A one-dimensional mixture of one Bose gas and one Fermi gas with contact repulsion

Spinless particles fill an infinite line, with ħ = 1, total density 1 and pair potentials λc δ(x − x′). We bound the ground-state energy per particle, E, at λ = 0.05, 0.1, 1 and 2.

Species | Density | Mass | c with A | c with B
A (boson) | 0.6 | 1 | 4 | 3
B (fermion) | 0.4 | 1 | 3 | –

Bounds on E and e(γ) are rounded outwards (lower ones down, upper ones up). Gaps come from the printed numbers.

A Lieb–Liniger gas of density n, inverse mass μ and coupling g has the energy density μn³e(γ)/2, with γ = g/(μn). Here e rises from γ at weak coupling to π²/3, and is enclosed from its integral equation, at the unrounded γ. The lowest state of any symmetry is bosonic, so this is a lower bound for any set of species that share μ and g. Split H into such pieces, where the μ's of those that hold a species add to at most its 1/mass, and the g's of those that hold a pair to at most its λc. The pieces' energies add to a lower bound. Like fermions never meet, so their coupling counts as ∞.

λ | Piece | n | μ | g | γ | e(γ) ≥ | Energy
0.05 | AB | 1 | 0.11 | 0.15 | 1.36 | 0.8053 | 0.04429
0.05 | A | 0.6 | 0.89 | 0.05 | 0.0936 | 0.08204 | 0.00789
0.05 | B | 0.4 | 0.89 | ∞ | ∞ | 3.289 | 0.09367
So E ≥ 0.1458.
0.1 | AB | 1 | 0.22 | 0.3 | 1.36 | 0.8053 | 0.0886
0.1 | A | 0.6 | 0.78 | 0.1 | 0.214 | 0.1747 | 0.0147
0.1 | B | 0.4 | 0.78 | ∞ | ∞ | 3.289 | 0.0821
So E ≥ 0.185.
1 | AB | 1 | 0.89 | 3 | 3.37 | 1.4449 | 0.6430
1 | A | 0.6 | 0.11 | 1 | 15.2 | 2.5776 | 0.0306
1 | B | 0.4 | 0.11 | ∞ | ∞ | 3.2898 | 0.0116
So E ≥ 0.685.
2 | AB | 1 | 1 | 6 | 6.00 | 1.918 | 0.9590
So E ≥ 0.959. Unused coupling: AA 2.

From above, a group of species shares one Lieb–Liniger wavefunction, with μ averaged over its particles and g over its pairs. Groups that overlap are independent, and add the mean field λc n n′ for each two of their species. Separate domains divide the line; n is then the density inside one, and its energy is weighted by its share.

λ | Group | Domain (share) | n | μ | g | γ | e(γ) ≤ | Energy
0.05 | A | 1 (1) | 0.6 | 1 | 0.2 | 0.333 | 0.2589 | 0.02796
0.05 | B | 1 (1) | 0.4 | 1 | ∞ | ∞ | 3.290 | 0.10528
Mean field adds 0.03600, so E ≤ 0.1693.
0.1 | A | 1 (1) | 0.6 | 1 | 0.4 | 0.667 | 0.4641 | 0.0501
0.1 | B | 1 (1) | 0.4 | 1 | ∞ | ∞ | 3.290 | 0.1053
Mean field adds 0.0720, so E ≤ 0.228.
1 | A | 1 (0.51) | 20/17 | 1 | 4 | 3.40 | 1.453 | 0.6033
1 | B | 2 (0.49) | 40/49 | 1 | ∞ | ∞ | 3.290 | 0.4385
So E ≤ 1.042.
2 | A | 1 (0.55) | 12/11 | 1 | 8 | 7.33 | 2.080 | 0.7426
2 | B | 2 (0.45) | 8/9 | 1 | ∞ | ∞ | 3.290 | 0.5199
So E ≤ 1.263.

Method | λ = 0.05 | λ = 0.1 | λ = 1 | λ = 2
E ≥, pieces of one species (0.02 s per λ) | 0.1332 | 0.155 | 0.321 | 0.375
E ≥, pieces of up to two species (0.03 s) | 0.1458 | 0.185 | 0.685 | 0.959
E ≤, all independent | 0.1693 | 0.228 | 1.042 | 1.816
E ≤, one group | 1.6450 | 1.645 | 1.645 | 1.645
E ≤, all apart | 0.3142 | 0.412 | 1.042 | 1.263
E ≤, best grouping | 0.1693 | 0.228 | 1.042 | 1.263
best gap/upper bound | 14% | 19% | 34% | 24%